# A lower bound from local energies: 5 electrons in 4 orbitals of HOO···Cl···H with Cl 1.78 Å from O2 and 2.53 Å from H5

The reacting complex HOO···Cl···H, with Cl 1.78 Å from O2 and 2.53 Å from H5, in a straight line. We keep 5 electrons in 4 atom-centred combinations of ROHF/6-31G orbitals of the doublet, and freeze the other 30. They are 1 = p(Cl→O2), 2 = sp(O2→Cl), 3 = p(Cl), 4 = s(H5). Only the Coulomb integrals (pp|qq) and the larger exchange integrals (pq|pq) are kept, and the mean field of the others is included in h. Off-diagonal elements of h that are smaller than 30 millihartree are dropped.

H = Σ h_pq E_pq + ½ Σ (pq|rs) (E_pq E_rs − δ_qr E_ps), where E_pq = a†_p↑ a_q↑ + a†_p↓ a_q↓. It is defined by these rounded integrals, in units of 5 millihartree, with h_pq = h_qp and (pq|rs) = (qp|rs) = (rs|pq). Any others are zero.
h11 = −428, h22 = −403, h33 = −398, h44 = −246, h12 = −51, h14 = 11
(11|11) = 118, (11|22) = 77, (11|33) = 99, (11|44) = 41, (22|22) = 181, (22|33) = 60, (22|44) = 26, (33|33) = 107, (33|44) = 40, (44|44) = 128
(13|13) = 7

Proved bounds are rounded outwards, and the gaps between them come from the printed numbers. Means, estimates and other approximate numbers below are rounded one at a time, so a list of them can miss its exact total in the last digit, and one that shows as zero may just be small. The bounds and gains that are used to compare choices come from unrounded coefficients, so a proof with rounded ones can differ from them. Choices that are combined are tuned again together, so their gains do not simply add.

The aim is to bound the lowest energy E with three up and two down electrons from below, using only a guess at the sizes of the ground state's amplitudes.

## A trial state

For an upper bound use a Gutzwiller state ψ. Start from the determinant with these molecular orbitals, given as unnormalized combinations of orbitals 1 to 4:
two electrons in each of (6, 10, 0, −1) and (0, 0, 1, 0)
one up electron in (−1, 1, 0, 10)
Expand it in occupations of the original orbitals, and multiply each term by g_p for every doubly occupied p, with g = (1, 0.5, 1, 0.5).
Let z1 be the number of electrons in orbital 1 minus one, m1 its up electrons minus its down electrons, and so on. Summing exactly over the determinants of ψ gives, after rounding,
⟨z⟩ ≈ (−0.11, 0.12, 1.00, −0.01)
⟨z²⟩ ≈ (0.35, 0.35, 1.00, 0.02)
The off-diagonal elements of h contribute −97.625 to its energy and the rest of H −1208.417, both rounded up, so E ≤ −1306.04.

## One square for each pair of determinants

Choose any positive number u_I for each determinant I. If H connects I and J by the element t, take the vector v = u_J |I⟩ ± u_I |J⟩, with the sign of t. The nonnegative operator |t| v v†/(u_I u_J) has that same element, and has |t| u_J/u_I and |t| u_I/u_J on its diagonal. Subtracting one of these for every such pair leaves a diagonal operator, with the values
e_I = H_II − Σ_J |H_IJ| u_J/u_I, summed over J ≠ I.
So E is at least the lowest of these local energies, which is Barta's inequality. The off-diagonal elements of H are the h_pq, for an electron that moves between p and q, and the exchange integrals (pq|pq), for two opposite spins that change places or a pair that moves. Measure the local energies from −1232, the lowest H_II, and write a determinant by what each orbital holds.

Taking every u = 1 gives Gershgorin's bound.

The lowest local energies are those of these determinants, and of any with the same sum:
|↓↑2↑⟩: 1 − 2·51 − 2·11 = −123
|↑↓2↑⟩: 1 − 2·51 = −101
|022↑⟩: 44 − 2·51 − 11 − 7 = −76
So E ≥ −1232 − 123 = −1355. The mean local energy, weighted by u², is about −4.92.
That mean is the energy of u itself when the signs are ignored, so no choice of u can give a bound above it.

## Improving the guess

Raising u for a determinant raises its own local energy and lowers its neighbours'. So u should grow where the local energy is lowest. Take u to be a product of factors g^f, like a Jastrow factor, where each f is a simple function of the occupations. These are the families to try:
- each orbital's charge: z1, z2, z3, z4
- Gutzwiller factors: z1², z2², z3², z4²
- each orbital's spin: m1, m2, m3, m4
- spins across the strong hops: m1 m2
- charges across the strong hops: z1 z2
- both ends of a strong hop charged: z1² z2²
- other pairs of charges: z1 z3, z1 z4, z2 z3, z3 z4
- other coupled spins: m1 m3, m1 m4
A family is promising if it accounts for much of the variation in the local energy. So each round shows the share of its variance, weighted by u², that a least-squares fit gains from the family. But the bound depends only on the lowest local energies, so a family helps only if it tells those determinants from their neighbours. The last column is the lowest local energy with that family added, when all the g are tuned to make it highest (computed, not proved). We take the best by that column, for up to four rounds. After each choice we tune the g with a preference for values near 1, round them, and then adjust them in steps of 0.01 to raise the bound. That preference, as well as the rounding, can leave the bound below the value in the table.

## Round 1

| family | share of the variance | lowest local energy |
| --- | --- | --- |
| each orbital's charge | 19% | −123.0 |
| Gutzwiller factors | 66% | −87.7 |
| each orbital's spin | 15% | −103.9 |
| spins across the strong hops | 20% | −99.7 |
| charges across the strong hops | 2% | −104.5 |
| both ends of a strong hop charged | 5% | −103.2 |
| other pairs of charges | 27% | −111.5 |
| other coupled spins | 2% | −111.5 |

Take Gutzwiller factors. Tuning, rounding and adjusting the g gives
u = 1.15^(z1²) · 0.72^(z2²) · 0.17^(z4²)

The lowest local energies are those of these determinants, and of any with the same sum, where the ratios are shown rounded:
|↓↑2↑⟩: 1 − 102·0.8280 − 22·0.1955 ≈ −87.76
|022↑⟩: 44 − 102·1.2077 − 7·1.0000 − 11·0.1478 ≈ −87.81
|02↑2⟩: 149 − 102·1.2077 − 22·5.1151 ≈ −86.72
So E ≥ −1232 − 87.82 = −1319.82. The mean local energy, weighted by u², is about −39.64.

## Round 2

| family | share of the variance | lowest local energy |
| --- | --- | --- |
| each orbital's charge | 51% | −76.7 |
| each orbital's spin | 14% | −86.0 |
| spins across the strong hops | 31% | −86.9 |
| charges across the strong hops | 37% | −86.1 |
| both ends of a strong hop charged | 0% | −87.7 |
| other pairs of charges | 52% | −76.2 |
| other coupled spins | 4% | −86.5 |

Take other pairs of charges. Tuning, rounding and adjusting the g gives
u = 0.96^(z1²) · 0.74^(z2²) · 0.14^(z4²) · 1.5^(z1 z3) · 0.73^(z1 z4) · 1.84^(z2 z3) · 1.25^(z3 z4)

The lowest local energies are those of these determinants, and of any with the same sum, where the ratios are shown rounded:
|↓↑2↑⟩: 1 − 51·0.87142 − 51·0.57913 − 11·0.22093 − 11·0.15342 ≈ −77.10
|022↑⟩: 44 − 102·1.1475 − 7·0.2954 − 11·0.1750 ≈ −77.04
|2↑20⟩: 58 − 22·4.5263 − 51·0.6903 ≈ −76.78
So E ≥ −1232 − 77.1 = −1309.1. The mean local energy, weighted by u², is about −47.37.

## Round 3

| family | share of the variance | lowest local energy |
| --- | --- | --- |
| each orbital's charge | 1% | −76.1 |
| each orbital's spin | 32% | −74.5 |
| spins across the strong hops | 64% | −75.5 |
| charges across the strong hops | 1% | −76.1 |
| both ends of a strong hop charged | 0% | −76.1 |
| other coupled spins | 9% | −75.0 |

Take each orbital's spin. Tuning, rounding and adjusting the g gives
u = 0.9^(z1²) · 0.8^(z2²) · 0.45^(z4²) · 1.51^(z1 z3) · 0.89^(z1 z4) · 1.85^(z2 z3) · 1.32^(z3 z4) · 0.64^(m1) · 0.65^(m2) · 2.39^(m4)

The lowest local energies are those of these determinants, and of any with the same sum, where the ratios are shown rounded:
|↓↑2↑⟩: 1 − 51·0.86855 − 51·0.57863 − 11·0.13940 − 11·0.10652 ≈ −75.51
|022↑⟩: 44 − 51·1.1513 − 51·1.1162 − 7·0.2922 − 11·0.1532 ≈ −75.37
|↑↓↑2⟩: 82 − 11·7.4688 − 51·0.8216 − 51·0.6508 ≈ −75.25
So E ≥ −1232 − 75.52 = −1307.52. The mean local energy, weighted by u², is about −51.84.

## Round 4

| family | share of the variance | lowest local energy |
| --- | --- | --- |
| each orbital's charge | 2% | −74.3 |
| spins across the strong hops | 1% | −74.3 |
| charges across the strong hops | 2% | −74.3 |
| both ends of a strong hop charged | 1% | −74.3 |
| other coupled spins | 3% | −74.2 |

None of these beats the previous table's best by more than 2 millihartree, so stop.

## Where the slack is

The bound is about 1.48 below the upper bound. In ψ the squares account for 0.60 of that, and local energies above the lowest for 0.88. A perfect u would give about −1306.24 (computed, not proved), which is the lowest energy if every off-diagonal element of H is made negative. That is E itself, to these digits, so the fermions' signs cost nothing here.

## Result

So −1307.52 ≤ E ≤ −1306.04 is proved for this Hamiltonian. The window is 1.48 wide (about 7.4 millihartree). Diagonalizing in floating point gives E ≈ −1306.24, which isn't part of the proof.

# The same method for 5 electrons in 4 orbitals of HOO···Cl···H with Cl 1.91 Å from O2 and 2.02 Å from H5

The reacting complex HOO···Cl···H, with Cl 1.91 Å from O2 and 2.02 Å from H5, in a straight line. We keep 5 electrons in 4 atom-centred combinations of ROHF/6-31G orbitals of the doublet, and freeze the other 30. They are 1 = p(Cl→O2), 2 = p(O2→Cl), 3 = p(Cl), 4 = s(H5). Only the Coulomb integrals (pp|qq) and the larger exchange integrals (pq|pq) are kept, and the mean field of the others is included in h. Off-diagonal elements of h that are smaller than 30 millihartree are dropped.

H = Σ h_pq E_pq + ½ Σ (pq|rs) (E_pq E_rs − δ_qr E_ps), where E_pq = a†_p↑ a_q↑ + a†_p↓ a_q↓. It is defined by these rounded integrals, in units of 5 millihartree, with h_pq = h_qp and (pq|rs) = (qp|rs) = (rs|pq). Any others are zero.
h11 = −429, h22 = −378, h33 = −404, h44 = −273, h12 = −39, h14 = 21
(11|11) = 117, (11|22) = 71, (11|33) = 99, (11|44) = 51, (22|22) = 173, (22|33) = 56, (22|44) = 28, (33|33) = 107, (33|44) = 49, (44|44) = 131
(13|13) = 7

The aim is to bound the lowest energy E with three up and two down electrons from below, using only a guess at the sizes of the ground state's amplitudes.

## A trial state

For an upper bound use a Gutzwiller state ψ. Start from the determinant with these molecular orbitals, given as unnormalized combinations of orbitals 1 to 4:
two electrons in each of (6, 10, 0, −3) and (0, 0, 1, 0)
one up electron in (−1, 4, 0, 10)
Expand it in occupations of the original orbitals, and multiply each term by g_p for every doubly occupied p, with g = (1, 0.4, 1, 0.3).
Summing exactly over the determinants of ψ gives, after rounding,
⟨z⟩ ≈ (−0.04, 0.08, 1.00, −0.04)
⟨z²⟩ ≈ (0.31, 0.29, 1.00, 0.06)
The off-diagonal elements of h contribute −78.39 to its energy and the rest of H −1207.63, both rounded up, so E ≤ −1286.02.

## One square for each pair of determinants

The off-diagonal elements of H are the h_pq, for an electron that moves between p and q, and the exchange integrals (pq|pq), for two opposite spins that change places or a pair that moves. Measure the local energies from −1230, the lowest H_II, and write a determinant by what each orbital holds.

Taking every u = 1 gives Gershgorin's bound.

The lowest local energies are those of these determinants, and of any with the same sum:
|↓↑2↑⟩: 0 − 2·39 − 2·21 = −120
|↑↓2↑⟩: 0 − 2·39 = −78
|2↑↑↓⟩: 2 − 39 − 21 = −58
So E ≥ −1230 − 120 = −1350. The mean local energy, weighted by u², is about −2.50.

## Improving the guess

Take u to be a product of factors g^f, like a Jastrow factor, where each f is a simple function of the occupations. These are the families to try:
- each orbital's charge: z1, z2, z3, z4
- Gutzwiller factors: z1², z2², z3², z4²
- each orbital's spin: m1, m2, m3, m4
- spins across the strong hops: m1 m2, m1 m4
- charges across the strong hops: z1 z2, z1 z4
- both ends of a strong hop charged: z1² z2², z1² z4²
- other pairs of charges: z1 z3, z2 z3, z2 z4, z3 z4
- other coupled spins: m1 m3
The last column is the lowest local energy with that family added, when all the g are tuned to make it highest (computed, not proved).

## Round 1

| family | share of the variance | lowest local energy |
| --- | --- | --- |
| each orbital's charge | 27% | −120.0 |
| Gutzwiller factors | 68% | −72.8 |
| each orbital's spin | 12% | −88.7 |
| spins across the strong hops | 22% | −77.1 |
| charges across the strong hops | 2% | −87.9 |
| both ends of a strong hop charged | 14% | −87.1 |
| other pairs of charges | 41% | −120.0 |
| other coupled spins | 1% | −120.0 |

Take Gutzwiller factors. Tuning, rounding and adjusting the g gives
u = 1.18^(z1²) · 0.6^(z2²) · 0.36^(z4²)

The lowest local energies are those of these determinants, and of any with the same sum, where the ratios are shown rounded:
|↓↑2↑⟩: 0 − 78·0.7080 − 42·0.4248 ≈ −73.07
|2↑20⟩: 46 − 42·2.3540 − 39·0.5085 ≈ −72.70
|022↑⟩: 51 − 78·1.41243 − 7·1.00000 − 21·0.30508 ≈ −72.58
So E ≥ −1230 − 73.07 = −1303.07. The mean local energy, weighted by u², is about −29.90.

## Round 2

| family | share of the variance | lowest local energy |
| --- | --- | --- |
| each orbital's charge | 58% | −65.3 |
| each orbital's spin | 9% | −65.7 |
| spins across the strong hops | 16% | −65.9 |
| charges across the strong hops | 51% | −71.6 |
| both ends of a strong hop charged | 1% | −72.8 |
| other pairs of charges | 59% | −63.6 |
| other coupled spins | 1% | −72.8 |

Take other pairs of charges. Tuning, rounding and adjusting the g gives
u = 1.03^(z1²) · 0.59^(z2²) · 0.36^(z4²) · 1.51^(z1 z3) · 1.83^(z2 z3) · 1.33^(z2 z4) · 1.19^(z3 z4)

The lowest local energies are those of these determinants, and of any with the same sum, where the ratios are shown rounded:
|↓↑2↑⟩: 0 − 39·0.73648 − 39·0.50144 − 21·0.47051 − 21·0.29222 ≈ −64.30
|022↑⟩: 51 − 78·1.3578 − 21·0.3335 − 7·0.2986 ≈ −64.00
|↑220⟩: 74 − 39·1.91586 − 21·2.99886 ≈ −63.69
So E ≥ −1230 − 64.3 = −1294.3. The mean local energy, weighted by u², is about −36.83.

## Round 3

| family | share of the variance | lowest local energy |
| --- | --- | --- |
| each orbital's charge | 2% | −63.6 |
| each orbital's spin | 23% | −56.6 |
| spins across the strong hops | 38% | −56.5 |
| charges across the strong hops | 2% | −63.6 |
| both ends of a strong hop charged | 1% | −63.6 |
| other coupled spins | 1% | −63.6 |

Take spins across the strong hops. Tuning, rounding and adjusting the g gives
u = 1.21^(z1²) · 1.13^(z2²) · 0.49^(z4²) · 1.5^(z1 z3) · 1.84^(z2 z3) · 1.78^(z2 z4) · 1.14^(z3 z4) · 0.47^(m1 m2) · 0.9^(m1 m4)

The lowest local energies are those of these determinants, and of any with the same sum, where the ratios are shown rounded:
|↓↑2↑⟩: 0 − 39·0.7095 − 39·0.4715 − 21·0.3300 − 21·0.1906 ≈ −56.99
|↑↓2↑⟩: 0 − 39·0.876 − 39·0.582 ≈ −56.86
|022↑⟩: 51 − 39·1.41 − 39·1.14 − 21·0.30 − 7·0.30 ≈ −56.85
So E ≥ −1230 − 57 = −1287. The mean local energy, weighted by u², is about −37.75.

## Round 4

| family | share of the variance | lowest local energy |
| --- | --- | --- |
| each orbital's charge | 0% | −56.5 |
| each orbital's spin | 2% | −56.4 |
| charges across the strong hops | 0% | −56.5 |
| both ends of a strong hop charged | 0% | −56.4 |
| other coupled spins | 0% | −56.4 |

None of these beats the previous table's best by more than 2 millihartree, so stop.

## Where the slack is

The bound is about 0.98 below the upper bound. In ψ the squares account for 0.72 of that, and local energies above the lowest for 0.25. Rounding accounts for the remaining 0.01. A perfect u would give about −1286.31 (computed, not proved), which is the lowest energy if every off-diagonal element of H is made negative. That is E itself, to these digits, so the fermions' signs cost nothing here.

## Result

So −1287.00 ≤ E ≤ −1286.02 is proved for this Hamiltonian. The window is 0.98 wide (about 4.9 millihartree). Diagonalizing in floating point gives E ≈ −1286.31, which isn't part of the proof.

# The same method for 5 electrons in 4 orbitals of HOO···Cl···H with Cl 2.09 Å from O2 and 1.74 Å from H5

The reacting complex HOO···Cl···H, with Cl 2.09 Å from O2 and 1.74 Å from H5, in a straight line. We keep 5 electrons in 4 atom-centred combinations of ROHF/6-31G orbitals of the doublet, and freeze the other 30. They are 1 = p(Cl→H5), 2 = s(H5), 3 = p(Cl), 4 = p(O2). Only the Coulomb integrals (pp|qq) and the larger exchange integrals (pq|pq) are kept, and the mean field of the others is included in h. Off-diagonal elements of h that are smaller than 30 millihartree are dropped.

H = Σ h_pq E_pq + ½ Σ (pq|rs) (E_pq E_rs − δ_qr E_ps), where E_pq = a†_p↑ a_q↑ + a†_p↓ a_q↓. It is defined by these rounded integrals, in units of 5 millihartree, with h_pq = h_qp and (pq|rs) = (qp|rs) = (rs|pq). Any others are zero.
h11 = −422, h22 = −305, h33 = −404, h44 = −318, h12 = −33, h14 = 22
(11|11) = 117, (11|22) = 66, (11|33) = 98, (11|44) = 52, (22|22) = 142, (22|33) = 54, (22|44) = 29, (33|33) = 106, (33|44) = 50, (44|44) = 162
(13|13) = 7

The aim is to bound the lowest energy E with three up and two down electrons from below, using only a guess at the sizes of the ground state's amplitudes.

## A trial state

For an upper bound use a Gutzwiller state ψ. Start from the determinant with these molecular orbitals, given as unnormalized combinations of orbitals 1 to 4:
two electrons in each of (9, 10, 0, −9) and (0, 0, 1, 0)
one up electron in (1, 3, 0, 5)
Expand it in occupations of the original orbitals, and multiply each term by g_p for every doubly occupied p, with g = (1, 0.4, 1, 0.2).
Summing exactly over the determinants of ψ gives, after rounding,
⟨z⟩ ≈ (0.12, −0.12, 1.00, 0.00)
⟨z²⟩ ≈ (0.32, 0.29, 1.00, 0.05)
The off-diagonal elements of h contribute −67.66 to its energy and the rest of H −1183.76, both rounded up, so E ≤ −1251.42.

## One square for each pair of determinants

The off-diagonal elements of H are the h_pq, for an electron that moves between p and q, and the exchange integrals (pq|pq), for two opposite spins that change places or a pair that moves. Measure the local energies from −1203, the lowest H_II, and write a determinant by what each orbital holds.

Taking every u = 1 gives Gershgorin's bound.

The lowest local energies are those of these determinants, and of any with the same sum:
|↓↑2↑⟩: 0 − 2·33 − 2·22 = −110
|↑↓2↑⟩: 0 − 2·33 = −66
|202↑⟩: 38 − 2·33 − 22 = −50
So E ≥ −1203 − 110 = −1313. The mean local energy, weighted by u², is about 12.63.

## Improving the guess

Take u to be a product of factors g^f, like a Jastrow factor, where each f is a simple function of the occupations. These are the families to try:
- each orbital's charge: z1, z2, z3, z4
- Gutzwiller factors: z1², z2², z3², z4²
- each orbital's spin: m1, m2, m3, m4
- spins across the strong hops: m1 m2, m1 m4
- charges across the strong hops: z1 z2, z1 z4
- both ends of a strong hop charged: z1² z2², z1² z4²
- other pairs of charges: z1 z3, z2 z3, z2 z4, z3 z4
- other coupled spins: m1 m3
The last column is the lowest local energy with that family added, when all the g are tuned to make it highest (computed, not proved).

## Round 1

| family | share of the variance | lowest local energy |
| --- | --- | --- |
| each orbital's charge | 36% | −110.0 |
| Gutzwiller factors | 68% | −61.7 |
| each orbital's spin | 10% | −79.3 |
| spins across the strong hops | 19% | −68.6 |
| charges across the strong hops | 8% | −75.5 |
| both ends of a strong hop charged | 14% | −75.5 |
| other pairs of charges | 32% | −110.0 |
| other coupled spins | 1% | −110.0 |

Take Gutzwiller factors. Tuning, rounding and adjusting the g gives
u = 1.17^(z1²) · 0.6^(z2²) · 0.3^(z4²)

The lowest local energies are those of these determinants, and of any with the same sum, where the ratios are shown rounded:
|↓↑2↑⟩: 0 − 66·0.702 − 44·0.351 ≈ −61.78
|202↑⟩: 38 − 66·1.4245 − 22·0.2564 ≈ −61.66
|0↑22⟩: 88 − 44·2.8490 − 33·0.5128 − 7·1.0000 ≈ −61.28
So E ≥ −1203 − 61.78 = −1264.78. The mean local energy, weighted by u², is about −17.65.

## Round 2

| family | share of the variance | lowest local energy |
| --- | --- | --- |
| each orbital's charge | 63% | −57.2 |
| each orbital's spin | 6% | −55.9 |
| spins across the strong hops | 10% | −56.2 |
| charges across the strong hops | 59% | −61.2 |
| both ends of a strong hop charged | 1% | −61.5 |
| other pairs of charges | 64% | −55.5 |
| other coupled spins | 0% | −61.7 |

Take other pairs of charges. Tuning, rounding and adjusting the g gives
u = 1.03^(z1²) · 0.59^(z2²) · 0.34^(z4²) · 1.54^(z1 z3) · 1.26^(z2 z3) · 1.38^(z2 z4) · 1.59^(z3 z4)

The lowest local energies are those of these determinants, and of any with the same sum, where the ratios are shown rounded:
|↓↑2↑⟩: 0 − 33·0.74274 − 33·0.49721 − 22·0.36157 − 22·0.33919 ≈ −56.34
|202↑⟩: 38 − 66·1.34636 − 22·0.24697 ≈ −56.29
|↑022⟩: 98 − 22·4.0491 − 33·1.9711 ≈ −56.13
So E ≥ −1203 − 56.34 = −1259.34. The mean local energy, weighted by u², is about −24.17.

## Round 3

| family | share of the variance | lowest local energy |
| --- | --- | --- |
| each orbital's charge | 3% | −55.4 |
| each orbital's spin | 11% | −48.8 |
| spins across the strong hops | 17% | −49.3 |
| charges across the strong hops | 3% | −55.4 |
| both ends of a strong hop charged | 2% | −55.5 |
| other coupled spins | 1% | −55.5 |

Take each orbital's spin. Tuning, rounding and adjusting the g gives
u = 0.86^(z1²) · 0.75^(z2²) · 0.57^(z4²) · 1.53^(z1 z3) · 1.22^(z2 z3) · 1.4^(z2 z4) · 1.61^(z3 z4) · 0.75^(m1) · 0.84^(m2) · 1.58^(m4)

The lowest local energies are those of these determinants, and of any with the same sum, where the ratios are shown rounded:
|2↑↑↓⟩: 7 − 22·1.39628 − 33·0.77865 ≈ −49.41
|2↑20⟩: 87 − 22·4.5223 − 22·1.0190 − 33·0.4435 ≈ −49.54
|022↑⟩: 89 − 33·2.1777 − 33·1.7360 − 7·0.6719 − 22·0.2136 ≈ −49.55
So E ≥ −1203 − 49.56 = −1252.56. The mean local energy, weighted by u², is about −21.06.

## Round 4

| family | share of the variance | lowest local energy |
| --- | --- | --- |
| each orbital's charge | 2% | −48.6 |
| spins across the strong hops | 3% | −48.6 |
| charges across the strong hops | 2% | −48.6 |
| both ends of a strong hop charged | 1% | −48.6 |
| other coupled spins | 3% | −48.6 |

None of these beats the previous table's best by more than 2 millihartree, so stop.

## Where the slack is

The bound is about 1.14 below the upper bound. In ψ the squares account for 0.55 of that, and local energies above the lowest for 0.59. A perfect u would give about −1251.56 (computed, not proved), which is the lowest energy if every off-diagonal element of H is made negative. That is E itself, to these digits, so the fermions' signs cost nothing here.

## Result

So −1252.56 ≤ E ≤ −1251.42 is proved for this Hamiltonian. The window is 1.14 wide (about 5.7 millihartree). Diagonalizing in floating point gives E ≈ −1251.56, which isn't part of the proof.